Which solvable potential comes closest to the Haken exciton potential?

In the continuum in three dimensions, H = −½∇² + V(r) in atomic units, with V(r) = −(1 + 2(e^(−0.5r) + e^(−r)))/r. With n radial nodes, bound the levels (n = 0, ℓ = 0), (n = 0, ℓ = 1), (n = 1, ℓ = 1) and (n = 2, ℓ = 0) by pointwise comparison with solvable potentials. Errors, in brackets, are relative to the binding energy.

Bounds are rounded outwards (lower ones down, upper ones up). Errors and the gap come from the printed numbers.

Let U be V plus the centrifugal term. If U − W ≥ c everywhere, min–max puts each level above c plus W's level, and U − W ≤ c puts it below. Each c is proved in interval arithmetic, for rounded parameters. Only some of the forms tried are listed. On each side the last is the best, leaving aside any that barely improves on a simpler one. Errors are measured from the middle of the node count's interval.

For n = 0, ℓ = 0, U = −(1 + 2(e^(−0.5r) + e^(−r)))/r, and a validated node count gives −9.83709 < E < −9.83708.
- The Coulomb form, W = ½[s(s − 1)/r² − b/r], has the level ½[−b²/(2n + 2s)²]. With s = 1 and b = 10: W = −5/r and U − W ≥ 0, tightest at r = ∞. Adding ½[−(10/2)²] ≈ −12.500 gives E ≥ −12.50 (27%).
- Kratzer, with s = 0.94 and b = 8.86: W = −0.0282/r² − 4.43/r and U − W ≥ −0.002, tightest at r ≈ 0.10 and ∞. Adding ½[−(8.86/1.88)²] ≈ −11.105 gives E ≥ −11.11 (13%).
- The Eckart form, W = ½[s(s − 1)α²/sinh²(αr) − bα coth(αr)], has the level ½[−b²/(2n + 2s)² − α²(n + s)²] if b > 2α(n + s)². With α = 0.78, s = 1 and b = 10: W = −3.9 coth(0.78r) and U − W ≥ 2.95769, tightest at r ≈ 0.39. Adding ½[−(10/2)² − 0.78²] ≈ −12.80420 gives E ≥ −9.8466 (0.097%).
- Coulomb, with s = 1 and b = 9.91: W = −4.955/r and U − W ≤ 2.54, tightest at r ≈ 0.20. Adding ½[−(9.91/2)²] ≈ −12.276 gives E ≤ −9.73 (1.1%).
- Eckart, with α = 0.55, s = 1 and b = 9.95: W = −2.73625 coth(0.55r) and U − W ≤ 2.7396, tightest at r ≈ 0.20 and ∞. Adding ½[−(9.95/2)² − 0.55²] ≈ −12.52656 gives E ≤ −9.786 (0.52%).
- From above, the search found no gain from moving s away from 1 in the Coulomb form.
The gap is 0.62%. This is how far the two best curves lie from U:
r | 0.057 | 0.13 | 0.27 | 0.48 | 0.77
probability inside r | 2% | 14% | 50% | 85% | 98%
Eckart, below | 0.030 | 0.018 | 0.003 | 0.002 | 0.030
Eckart, above | 0.220 | 0.023 | 0.009 | 0.075 | 0.166

For n = 0, ℓ = 1, U = −(1 + 2(e^(−0.5r) + e^(−r)))/r + 1/r², and a validated node count gives −1.08599 < E < −1.08598.
- Eckart, with α = 0.59, s = 1.97 and b = 9.43: W = 0.332592145/sinh²(0.59r) − 2.78185 coth(0.59r) and U − W ≥ 2.44505, tightest at r ≈ 1.4. Adding ½[−(9.43/3.94)² − 1.1623²] ≈ −3.539655 gives E ≥ −1.0947 (0.80%).
- Coulomb, with s = 2 and b = 8.76: W = 1/r² − 4.38/r and U − W ≤ 1.436, tightest at r ≈ 0.91. Adding ½[−(8.76/4)²] ≈ −2.398 gives E ≤ −0.96 (12%).
- Eckart, with α = 0.45, s = 2 and b = 9.34: W = 0.2025/sinh²(0.45r) − 2.1015 coth(0.45r) and U − W ≤ 2.1047, tightest at r ≈ 0.83 and ∞. Adding ½[−(9.34/4)² − 0.9²] ≈ −3.1311 gives E ≤ −1.026 (5.5%).

For n = 1, ℓ = 1, U = −(1 + 2(e^(−0.5r) + e^(−r)))/r + 1/r², and a validated node count gives −0.1676 < E < −0.1675.
- Eckart, with α = 0.39, s = 1.84 and b = 7.89: W = 0.11754288/sinh²(0.39r) − 1.53855 coth(0.39r) and U − W ≥ 1.3933, tightest at r ≈ 0.53 and 4.2. Adding ½[−(7.89/5.68)² − 1.1076²] ≈ −1.5782 gives E ≥ −0.185 (10%).
- Coulomb, with s = 2 and b = 2.59: W = 1/r² − 1.295/r and U − W ≤ 0.0333, tightest at r ≈ 6.9. Adding ½[−(2.59/6)²] ≈ −0.0932 gives E ≤ −0.059 (65%).

For n = 2, ℓ = 0, U = −(1 + 2(e^(−0.5r) + e^(−r)))/r, and a validated node count gives −0.2103 < E < −0.2102.
- Eckart, with α = 0.43, s = 0.97 and b = 9.51: W = −0.002690295/sinh²(0.43r) − 2.04465 coth(0.43r) and U − W ≥ 1.8533, tightest at r ≈ 0.13 and 3.8. Adding ½[−(9.51/5.94)² − 1.2771²] ≈ −2.0971 gives E ≥ −0.244 (16%).
- Eckart, with α = 0.24, s = 1 and b = 6.7: W = −0.804 coth(0.24r) and U − W ≤ 0.8043, tightest at r ≈ 2.3 and ∞. Adding ½[−(6.7/6)² − 0.72²] ≈ −0.8827 gives E ≤ −0.078 (63%).

By these comparisons, the step from (n = 0, ℓ = 1) up to (n = 2, ℓ = 0) is between 0.78 and 1.02, which proves their order.